Two strictly correlated electrons in a dot of 11 squares

In the continuous plane, the density ρ is constant on unit squares, listed with their lowest corners: A (0,0) 0.1, B (2,0) 0.1, C (0,1) 0.2, D (1,1) 0.3, E (2,1) 0.3, F (3,1) 0.1, G (0,2) 0.1, H (1,2) 0.3, J (2,2) 0.3, K (1,3) 0.1, L (2,3) 0.1. Pairs at distance d repel with w = 1/d. V is the least mean repulsion of any plan, a joint distribution of the 2 positions with density ρ.

Bounds on V are rounded outwards (lower ones down, upper ones up). Gaps come from the printed numbers.

With ∫rρ = (3.6, 3.9) and ∫r²ρ ≈ 17.13333, the mean d² of a pair is at most about 2(17.13333 − 28.17/2) = 6.09666, which would need a fixed centre of mass. As w is falling and convex in d², V ≥ 0.404.

A plan on cell centres becomes a continuous one, with the same distances, when all particles slide together across their cells. This one gives V ≤ 0.501:
probability | cells | d² | repulsion, rounded
0.1 | AJ | 8 | 0.354
0.1 | BH | 5 | 0.447
0.1 | CE | 4 | 0.500
0.1 | CJ | 5 | 0.447
0.1 | DJ | 2 | 0.707
0.1 | DK | 4 | 0.500
0.1 | DL | 5 | 0.447
0.1 | EG | 5 | 0.447
0.1 | EH | 2 | 0.707
0.1 | FH | 5 | 0.447

For a lower bound, take any plan and round each coordinate up or down at random, independently and without bias, to a mesh of spacing h. That adds a variance of h²/6 on average, so if w″ ≤ κ the repulsion rises by at most κh²/6 for each pair and axis, or κh²/3 in all. Lowering 1/d to (3c² − d²)/(2c³) for d < c makes κ = 2/c³. Whatever the plan, each cell's weight goes equally to its corners, giving node occupations m. So for any potential u on the nodes, the rounded plan costs at least the mesh bound, Σmu + min(repulsion − Σu), minimized over all their configurations. For h = 1 and c = 2.4, with an optimal u rounded:
y = 0, x = 0, 1, 2, 3: m = 0.025, 0.025, 0.025, 0.025; u = 0, 0.039, 0.056, 0.039
y = 1, x = 0, 1, 2, 3, 4: m = 0.075, 0.15, 0.175, 0.125, 0.025; u = 0.074, 0.167, 0.203, 0.127, 0.002
y = 2, x = 0, 1, 2, 3, 4: m = 0.075, 0.225, 0.3, 0.175, 0.025; u = 0.091, 0.238, 0.274, 0.166, 0.019
y = 3, x = 0, 1, 2, 3: m = 0.025, 0.125, 0.2, 0.1; u = 0.074, 0.15, 0.201, 0.11
y = 4, x = 1, 2, 3: m = 0.025, 0.05, 0.025; u = 0.037, 0.054, 0.034
Rounded down, Σmu is 0.3337 and the minimum is 0.0761, with particles at (1, 1) and (2, 3).

Finer meshes, with upper bounds from sliding plans across cells of side h (the best of which stands for V in gap/V), give
h | nodes | c | mesh bound | κh²/3, rounded up | V ≥ | V ≤ | gap/V | time
1 | 21 | 2.4 | 0.409 | 0.049 | 0.360 | 0.501 | 31% | 0.01 s
1/2 | 63 | 2.2 | 0.434 | 0.016 | 0.418 | 0.462 | 9.8% | 0.01 s
1/3 | 127 | 2.1 | 0.4414 | 0.0080 | 0.4334 | 0.4550 | 4.8% | 0.03 s
1/4 | 213 | 2.1 | 0.4425 | 0.0045 | 0.4380 | 0.4525 | 3.2% | 0.06 s
1/6 | 451 | 2.1 | 0.4433 | 0.0020 | 0.4413 | 0.4508 | 2.1% | 0.3 s
1/8 | 777 | 2 | 0.4464 | 0.0014 | 0.4450 | 0.4502 | 1.2% | 1 s

Averages over the finest plan (uncertified):
one electron in | its partner's position | distance
A, around (0.5, 0.5) | (2.0, 2.4) | 2.4
B, around (2.5, 0.5) | (1.7, 2.6) | 2.3
C, around (0.5, 1.5) | (2.6, 2.2) | 2.3
D, around (1.5, 1.5) | (2.5, 3.0) | 2.2
E, around (2.5, 1.5) | (0.9, 2.6) | 2.2
F, around (3.5, 1.5) | (1.4, 2.0) | 2.3
G, around (0.5, 2.5) | (2.5, 1.6) | 2.2
H, around (1.5, 2.5) | (2.5, 0.9) | 2.2
J, around (2.5, 2.5) | (0.8, 1.3) | 2.2
K, around (1.5, 3.5) | (2.0, 1.4) | 2.2
L, around (2.5, 3.5) | (1.6, 1.5) | 2.2